Ground-state conditions that use the Hamiltonian: one C=O bond and two lone pairs of performic acid with its O1–C bond stretched to 1.40 Å

Performic acid (CH₂O₃, SMILES O=COO, with its heavy atoms numbered from the left), with its O1–C bond stretched from 1.20 to 1.40 Å. It lies in the xy plane. We keep 8 electrons in 6 localized RHF/cc-pVDZ orbitals, and freeze the other 24. Filled in the mean field: 1 = σ(O1–C), 2 = s(O1), 3 = πz(O1–C), 4 = p(O1). Empty: 5 = πz*(O1–C), 6 = σ*(O1–C).

H = Σ h_pq E_pq + ½ Σ (pq|rs)(E_pq E_rs − δ_qr E_ps), where E_pq = a_p†a_q + b_p†b_q, and a and b annihilate up and down electrons. Our bounds are for this finite model, defined by these rounded integrals, with h_pq = h_qp, (pq|rs) = (qp|rs) = (rs|pq) and all others zero. Repulsion integrals under 2 were replaced by their mean field. All energies are in millihartree.
h11 = −5136, h22 = −5356, h33 = −4571, h44 = −4851, h55 = −3180, h66 = −4015, h12 = −425, h14 = −2, h16 = −872, h24 = 11, h26 = −87, h35 = −806, h46 = 21
(11|11) = 801, (11|22) = 543, (11|33) = 593, (11|44) = 603, (11|55) = 509, (11|66) = 713, (22|22) = 857, (22|33) = 632, (22|44) = 710, (22|55) = 396, (22|66) = 562, (33|33) = 613, (33|44) = 599, (33|55) = 444, (33|66) = 569, (44|44) = 726, (44|55) = 405, (44|66) = 583, (55|55) = 527, (55|66) = 513, (66|66) = 689
(12|12) = 26, (13|13) = 58, (14|14) = 50, (15|15) = 24, (16|16) = 187, (23|23) = 94, (24|24) = 120, (25|25) = 35, (26|26) = 54, (34|34) = 29, (35|35) = 118, (36|36) = 30, (45|45) = 9, (46|46) = 29, (56|56) = 36
(11|12) = 44, (11|16) = 58, (11|26) = 77, (11|35) = 44, (11|46) = −5, (22|12) = −5, (22|16) = 173, (22|24) = −2, (22|26) = −63, (22|35) = 187, (22|46) = −2, (33|12) = 34, (33|16) = 110, (33|24) = −3, (33|26) = 23, (33|35) = 120, (33|46) = −3, (44|12) = 39, (44|14) = −2, (44|16) = 159, (44|24) = −4, (44|26) = 13, (44|35) = 143, (44|46) = −4, (55|12) = 4, (55|16) = −45, (55|26) = 42, (55|35) = −40, (55|46) = −2, (66|12) = 27, (66|16) = 55, (66|24) = −2, (66|26) = 55, (66|35) = 44, (66|46) = −4
(12|16) = 33, (12|26) = 29, (12|35) = 16, (13|15) = −6, (13|23) = 38, (13|25) = 26, (13|36) = 14, (13|56) = 37, (14|16) = −2, (14|24) = 44, (14|46) = 28, (15|23) = 10, (15|36) = 22, (15|56) = −17, (16|26) = −10, (16|35) = 116, (23|25) = 56, (23|36) = 19, (23|56) = 14, (24|46) = 24, (25|36) = 7, (25|56) = 14, (26|35) = −19, (34|45) = 14

We want to raise a lower bound on the energy E of the lowest singlet by using that it is an eigenstate, and not just any state. The variational 2-RDM (two-electron reduced density matrix) lower bound, or bootstrap, is a semidefinite program. Its unknowns are the one- and two-body moments (expectation values), and it minimizes ⟨H⟩ under conditions that the true state meets. The moments that it finds, the minimizer, need not be those of any state. They can be taken real, and averaged over spin rotations and the changes of orbitals' signs that leave H unchanged. They obey the sum rules ⟨N⟩ = 8, ⟨E_pq N⟩ = 8⟨E_pq⟩ and ⟨S²⟩ = 0, with ⟨b_p†a_q S₊⟩ = 0 since S₊ = Σ a_p†b_p annihilates a singlet. The usual conditions are ⟨O†O⟩ ≥ 0 for every O that removes two electrons (the P condition), adds two (Q) or moves one (G), and each splits into a singlet and a triplet block by the spin of O. We first tried the removal, attachment and spin-flip conditions below on top of P, Q and G, with thresholds just under the exact ones, but together they closed under 1% of the gap. So, to give them more to do, we start with P and Q alone. At each step we try further conditions, going on to larger ones, up to a limit, if none gains much. We shortlist them by their results, and from that list keep the cheapest that gains at least two thirds as much as the best.

For orbital 1, say, α1 = a1†a1, β1 = b1†b1, α1′ = 1 − α1, n1 = E11, m1 = 2 − n1, S1 is its spin, and z1, s1 and d1 project on zero, single and double occupation. A configuration lists the number of electrons in each orbital. The upper bound comes from a trial state, here the lowest singlet eigenvector, at −22930.838. Its main configurations, with their weights rounded down, are 222200 93.8%, 220220 1.9%, 121211 1.6%, 221210 1.2%, 022202 0.62%, 211211 0.21%. Numbers are computed in floating point unless they are called proved. Proved bounds are rounded outwards. Unproved energies and gains can be off by 1 in their last digit, as we round them so that they add up. Working uses the printed numbers, an expectation value given without working uses the unrounded moments, and a 0 may be a small number rounded.

If O takes the state into sectors whose energies are all at least E + Δ, then ⟨O†[H, O]⟩ ≥ Δ⟨O†O⟩. With O a combination of single annihilators (removal) or creators (attachment), this is a matrix condition on the two-body moments, as in the extended Koopmans theorem. For spin flips, O is a combination of the a_p†b_q, and we add the same inequality for O†, which cancels the three-body terms.

We need proved thresholds Δ. The trial state proves E ≤ −22930.838, and P, Q and G prove these bounds on the neighbouring sectors, all rounded outwards.
Removing an electron gives a doublet, at least −22473.534. So removal energies are at least −22473.534 − (−22930.838) ≥ 457.
Adding an electron gives a doublet, at least −22765.561. So attachment energies are at least −22765.561 − (−22930.838) ≥ 165.
Flipping a spin gives a triplet, at least −22744.563. So spin-flip energies are at least −22744.563 − (−22930.838) ≥ 186.

Step 1. P and Q give −23093.623, which leaves a gap of 162.785. We show a few of the moments, rounded, in units of 10⁻³. We mostly pick ones that differ a lot from the trial state's, or that a test below depends on.
moment | meaning | trial state | minimizer
m3 | holes in πz(O1–C) | 74 | 215
m1m3 | holes in σ(O1–C) times holes in πz(O1–C) | 20 | 309
m3n6 | holes in πz(O1–C) times electrons in σ*(O1–C) | 24 | 337
n5n6 | electrons in πz*(O1–C) times electrons in σ*(O1–C) | 22 | 341
E53 | an electron from πz(O1–C) to πz*(O1–C) | −131 | −273
E61² | a pair from σ(O1–C) to σ*(O1–C) | −159 | −490
E61E53 | electrons from σ(O1–C) to σ*(O1–C) and from πz(O1–C) to πz*(O1–C) | −236 | −1050
Against the trial state, the minimizer changes the terms of H that move no electrons by +204.32. Among the others, it saves most on moving two electrons from σ(O1–C) and πz(O1–C) to πz*(O1–C) and σ*(O1–C) (−168.12), then a pair from σ(O1–C) to σ*(O1–C) (−62.02).
With K = n5 + n6 electrons excited, ⟨K(K − 1)⟩/⟨K⟩ would be 1 for double excitations alone. It is 0.93 in the trial state and 2.52 in the minimizer, whose excitations come in larger bunches.

The largest Δ at which each condition holds in the trial state is 501 for removal, 171 for attachment and 201 for spin flips, and in the minimizer 546, 250 and 20. That leaves out the eigenvectors of the right-hand side's matrix with eigenvalues under 0.0001.

At each step we search separately for broken removal, attachment and spin-flip inequalities, and reserve up to two numbered tests for them in this step, and up to one in each later step, even if other kinds of test promise more. To find the other numbered tests, we scan thousands of simple inequalities at the minimizer, and pick a few that it breaks, favouring short ones with a large estimated gain.

(1) This tests the energy of flipping a spin in πz(O1–C), p(O1) and πz*(O1–C), with O = 2 a3†b4 + a5†b4. We write out the commutator's largest terms, with the moments as plain numbers, and add the others last.
⟨[O†, [H, O]]⟩ = ⟨233 − (223/3) E61E53 − 117 E53² + 417 E53m3 − 190.5 m3 − (212/3) E51E63 − 412 z3 + …⟩ = 233 − (223/3)(−1.0498) − 117(−0.4664) + 417(0.1035) − 190.5(0.215) − (212/3)(0.5135) − 412(0.0642) + 0.39 ≈ 305.46
⟨O†O + OO†⟩ = ⟨1 + 2 m3 + (3/2) m4 − ½ n5 − 2 m3m4 + ½ m4n5 + (8/3) S3·S4 + ⅔ S4·S5 − 2 E53 + (8/3) E53m4 − (4/3) E54E43⟩ = 1.8688
With Δ = 186, ⟨[O†, [H, O]]⟩ − Δ⟨O†O + OO†⟩ = 305.46 − 186(1.8688) ≈ −42.14, which is impossible. The trial state gives 23.77. Mixing in 42.14/65.91 ≈ 64% of the trial state would repair it, so alone it can close at most that much of the gap.

Erdahl's T1 condition is ⟨O†O + OO†⟩ ≥ 0 for any sum O of products of three annihilators. The three-body terms cancel.
(2) This tests the amplitude for moving two electrons from σ(O1–C) and πz(O1–C) to πz*(O1–C) and σ*(O1–C) with the T1 operators u = a1a3b6, v = b1a3a6 and w = a5a6b6, writing (u,v) for ⟨u†v + vu†⟩.
(u,u) = ⟨α1α3β6 + α1′α3′β6′⟩ = ⟨β6 + α1′α3′ − α1′β6 − α3′β6⟩ = 85 + 76 − 75 − 84 = 2
(v,v) = ⟨β1α3α6 + β1′α3′α6′⟩ = ⟨α6 + β1′α3′ − β1′α6 − α3′α6⟩ = 85 + 78 − 75 − 84 = 4
(w,w) = ⟨α5α6β6 + α5′α6′β6′⟩ = ⟨1 − α5 − α6 − β6 + α5α6 + α5β6 + α6β6⟩ = 1000 − 108 − 85 − 85 + 84 + 86 + 83 = 975
(u,v) = ⟨−a1†b6†b1a6⟩ = −1
(u,w) = ⟨a5†a6†a3a1⟩ = 261
(v,w) = ⟨a5†b6†b1a3⟩ = −264
For O = 3u − 3v − w, (O,O) = 9(2) + 9(4) + 975 − 18(−1) − 6(261) + 6(−264) = −2103, which is impossible. The trial state gives 556. So alone it can close at most 2103/2659 ≈ 79% of the gap.

T2 is like T1, but for products of a creator followed by two annihilators. Braces limit O to some orbitals. Three sets in braces give the orbitals for each of O's three factors. Doublet or quartet limits O to that spin.
A condition's cost is its number of Lagrange multipliers: one for an equation or inequality, and r(r + 1)/2 for each spin block with r rows, which makes 2034 for P, Q and G. Its least eigenvalue is that of its matrix at the current minimizer, in the moments' units, with a row for each distinct product of operators. Its gain is the rise in the bound when we add it and solve again.
To search for good orbitals for a type of condition, we estimate the gains of many choices, solve with up to three of the most promising, and list the best. Other candidates may just take the orbitals of a numbered test. In all we solve with 13 conditions, and list 10.
condition | cost | least eigenvalue | gain
(1) alone | 1 | – | 4.465
(2) alone | 1 | – | 61.765
removal energies ≥ 457 | 21 | – | 0.000
attachment energies ≥ 165 | 21 | – | 0.000
T1 on {6}{1,5}{3,6} | 24 | −121 | 63.089
quartet T2 on {1,5,6} | 45 | −93 | 40.480
quartet T2 on {1,3,5,6}†{1,6}{5,6} | 78 | −99 | 60.580
singlet G | 666 | −431 | 158.323
triplet G | 666 | −8.4 | 1.000
spin-flip energies ≥ 186 | 666 | – | 29.911
We keep singlet G, and the gap falls to 4.462.

Step 2. The unit is now 10⁻⁴.
moment | meaning | trial state | minimizer
d6 | σ*(O1–C) doubly occupied | 83 | 116
z1 | σ(O1–C) empty | 68 | 96
n5n6 | electrons in πz*(O1–C) times electrons in σ*(O1–C) | 224 | 365
S3·S6 | spin correlation of πz(O1–C) and σ*(O1–C) | 37 | 74
E61² | a pair from σ(O1–C) to σ*(O1–C) | −1588 | −1930
⟨K(K − 1)⟩/⟨K⟩ is 1.22, against 0.93 in the trial state.

(3) The spin of πz(O1–C) can couple to σ*(O1–C) only while that holds one electron, and S3·S6 is −¾ in a singlet and ¼ in a triplet. So S3·S6 ≤ ¼ s6.
⟨¼ s6 − S3·S6⟩ = ¼(167) − 74 ≈ −32, which is impossible. The trial state gives 13.8.

(4) The spin of σ(O1–C) can't pair fully with πz(O1–C) and σ*(O1–C) at once. They have spin j ≤ 1, and its product with a spin ½ is at least −(j + 1)/2. So S1·(S3 + S6) ≥ −s1.
⟨s1 + S1·S3 + S1·S6⟩ = 163 + (−72) + (−110) = −19, which is impossible. The trial state gives 14.6.

We can ask that a few orbitals have a positive reduced density matrix, with only the electron numbers and spins that the other orbitals can complete. Its higher moments are new unknowns, shared with any other condition on those orbitals. The stability condition is ⟨[O†, [H, O]]⟩ ≥ 0 for every combination O of the E_pq, which keeps N and S and so can't lower the energy. A density matrix has a row for each allowed state. Higher moments are chosen to make the least eigenvalue as large as possible, even where kept conditions share them.
We solve with 15 conditions, and list 11.
condition | cost | least eigenvalue | gain
density matrix of {3,6} | 15 | −16 | 0.370
removal energies ≥ 457 | 21 | – | 0.000
attachment energies ≥ 165 | 21 | – | 0.000
T1 on {6}{1,5}{3,6} | 24 | −27 | 0.467
quartet T2 on {1,3,5} | 45 | −28 | 1.025
(4) for every choice of orbitals | 60 | – | 0.213
quartet T2 on {1,3}†{1,5,6}{3,5,6} | 78 | −31 | 2.056
density matrix of {1,3,6} | 91 | −5.5 | 1.532
triplet G | 666 | −66 | 1.904
spin-flip energies ≥ 186 | 666 | – | 0.000
stability condition | 666 | – | 0.000
The last addition has raised the gain of triplet G from 1.000 to 1.904. We keep quartet T2 on {1,3}†{1,5,6}{3,5,6}, and the gap falls to 2.406.

Step 3.
moment | meaning | trial state | minimizer
m4 | holes in p(O1) | 7 | 13
n5 | electrons in πz*(O1–C) | 739 | 793
S1·S5 | spin correlation of σ(O1–C) and πz*(O1–C) | 37 | 51
S5·S6 | spin correlation of πz*(O1–C) and σ*(O1–C) | −57 | −76
E61E53 | electrons from σ(O1–C) to σ*(O1–C) and from πz(O1–C) to πz*(O1–C) | −2357 | −2486

(5) This tests the energy of flipping a spin in p(O1), with O = a4†b4.
⟨[O†, [H, O]]⟩ = ⟨(232/3) S3·S4 + (400/3) S1·S4 + (56/3) E53m4 − (112/3) E54E43 + (232/3) S4·S6 − 64 E64E42 + E64 + …⟩ = (232/3)(−0.0004) + (400/3)(0.0001) + (56/3)(0.0007) − (112/3)(−0.0003) + (232/3)(0.0001) − 64(−0.0001) + 0.0038 + 0 ≈ 0.02
⟨O†O + OO†⟩ = ⟨m4 − 2 z4⟩ = 0.0003
With Δ = 186, ⟨[O†, [H, O]]⟩ − Δ⟨O†O + OO†⟩ = 0.02 − 186(0.0003) ≈ −0.04, which is impossible. The trial state gives 0.

(6) W = 3 S1·S6 − 5 S1·S5 vanishes unless σ(O1–C) has an unpaired electron. If only orbital 6 has one too, W ≥ −9/4, and if only 5 has, W ≥ −5/4. If both have, W is −½ in the quartet and −3 or 4 in the doublets. So W ≥ −3 s1.
⟨3 s1 + 3 S1·S6 − 5 S1·S5⟩ = 3(201) + 3(−124) − 5(51) = −24, which is impossible. The trial state gives 28.7. So alone it can close at most 24/52.7 ≈ 46% of the gap.

We solve with 26 conditions, and list 12. From a long list like this one we also drop some at random, but never the best of all.
condition | cost | least eigenvalue | gain
(6) alone | 1 | – | 0.035
(5) alone | 1 | – | 0.004
removal energies ≥ 457 | 21 | – | 0.000
attachment energies ≥ 165 | 21 | – | 0.000
quartet T2 on {1,3,5,6}†{3,6}{5,6} | 78 | −8.2 | 0.111
density matrix of {1,5,6} | 91 | −1.0 | 0.199
T1 on {1,3,5,6} | 220 | −12 | 0.226
quartet T2 on {1,3,5,6} | 300 | −16 | 0.575
T2 on {1,2,6}†{1,6}{3,5} | 378 | −11 | 0.371
T1 on {1,3,5}{1,5,6}{2,3,5,6} | 650 | −20 | 0.659
triplet G | 666 | −8.4 | 0.159
spin-flip energies ≥ 186 | 666 | – | 0.005
The last addition has cut the gain of triplet G from 1.904 to 0.159. We keep quartet T2 on {1,3,5,6}, and the gap falls to 1.831.

Step 4. The unit is now 10⁻⁵.
moment | meaning | trial state | minimizer
n5 | electrons in πz*(O1–C) | 7392 | 7877
z4 | p(O1) empty | 33 | 44
S4·S5 | spin correlation of p(O1) and πz*(O1–C) | 0 | −47
E61² | a pair from σ(O1–C) to σ*(O1–C) | −15884 | −16543
E61E53 | electrons from σ(O1–C) to σ*(O1–C) and from πz(O1–C) to πz*(O1–C) | −23570 | −24623
Against the trial state, the minimizer changes the terms of H that move no electrons by +4.74. Among the others, it saves most on moving two electrons from σ(O1–C) and πz(O1–C) to πz*(O1–C) and σ*(O1–C) (−2.50), then a pair from σ(O1–C) to σ*(O1–C) (−1.23).

(7) The spin of p(O1) can't pair fully with πz(O1–C) and πz*(O1–C) at once. They have spin j ≤ 1. So S4·(S3 + S5) ≥ −s4.
⟨s4 + S3·S4 + S4·S5⟩ = 48 + (−18) + (−47) = −17, which is impossible. The trial state gives 0.9.

T2′ extends T2 by letting each of its two squares add its own single annihilators, on any of the same orbitals, to O.
We solve with 22 conditions, and list 12.
condition | cost | least eigenvalue | gain
(7) alone | 1 | – | 0.022
removal energies ≥ 457 | 21 | – | 0.000
attachment energies ≥ 165 | 21 | – | 0.000
quartet T2 on {1,2,3}†{1,5,6}{3,5,6} | 171 | −41 | 0.081
quartet T2 on {1,2,3,5} | 300 | −31 | 0.145
T2′ on {1,2,5} | 606 | −45 | 0.109
T1 on {1,3,5}{1,5,6}{2,3,5,6} | 650 | −86 | 0.233
triplet G | 666 | −62 | 0.111
spin-flip energies ≥ 186 | 666 | – | 0.010
T2 on {1,2,6}†{3,5}{1,2,6} | 837 | −101 | 0.363
T1 on {1,2,3,5,6} | 875 | −113 | 0.315
quartet T2 on {1,2,3,5,6} | 1275 | −104 | 0.700
We keep quartet T2 on {1,2,3,5,6}, and the gap falls to 1.131.

Step 5. The unit is now 10⁻⁴.
moment | meaning | trial state | minimizer
n5 | electrons in πz*(O1–C) | 739 | 764
n6 | electrons in σ*(O1–C) | 371 | 391
S3·S5 | spin correlation of πz(O1–C) and πz*(O1–C) | −219 | −230
E61² | a pair from σ(O1–C) to σ*(O1–C) | −1588 | −1634
E61E53 | electrons from σ(O1–C) to σ*(O1–C) and from πz(O1–C) to πz*(O1–C) | −2357 | −2474

We solve with 12 conditions, and list 9.
condition | cost | least eigenvalue | gain
attachment energies ≥ 165 | 21 | – | 0.000
removal energies ≥ 457 | 21 | – | 0.000
triplet G | 666 | −2.3 | 0.031
spin-flip energies ≥ 186 | 666 | – | 0.000
density matrices of {1,2,3,5} and {1,3,5,6} | 1014 | −0.28 | 0.646
quartet T2 on {1,2,3,5,6}†{1,4,5,6}{3,4,5,6} | 1275 | −1.4 | 0.010
quartet T2 on {2,3,4,5,6} | 1275 | −1.0 | 0.003
all of T1 | 2695 | −2.3 | 0.055
quartet T2 on {1,2,3,4,5}†{1,3,4,5,6}{2,3,4,5,6} | 2850 | −1.6 | 0.003
We keep the density matrices of {1,2,3,5} and {1,3,5,6}, and the gap falls to 0.485.

How much does the threshold matter? The least spin-flip energy, from the sectors' lowest eigenvalues, is 197.2. We impose the spin-flip condition with several thresholds, valid or not.
Δ | bound at the start | with our other additions
136 | −23093.604 | −22931.323
186 | −23063.712 | −22931.323
206 | −23048.019 | −22931.256
251 | −22992.423 | −22899.467
301 | over 100 above the trial state | over 100 above the trial state
From Δ = 251 on, a result lies above the trial state's −22930.838. So a threshold that is only guessed can give a false bound.

Our five additions cost 3333. Leaving out each addition in turn would lose 0.597, 0.000, 0.000, 0.116 and 0.646. So quartet T2 on {1,3,5,6}, for one, could now be dropped. For comparison, P, Q and G leave 2.558 alone, or 0.147 with all of T2′.

For the conditions that we kept, the Lagrange multipliers write H as a constant plus terms with nonnegative expectation values (a sum-of-squares certificate, too long to print). Rounding them and the trial state, checking in exact arithmetic and rounding the result outwards proves −22931.324 ≤ E ≤ −22930.838.
Evaluating the certificate in the trial state shows where the remaining gap is, rounded so as to add up: 0.028 in P, 0.047 in Q, 0.336 in singlet G, 0.024 in quartet T2 on {1,2,3,5,6} and 0.050 in the density matrices of {1,2,3,5} and {1,3,5,6}. The other conditions have under 0.001 each.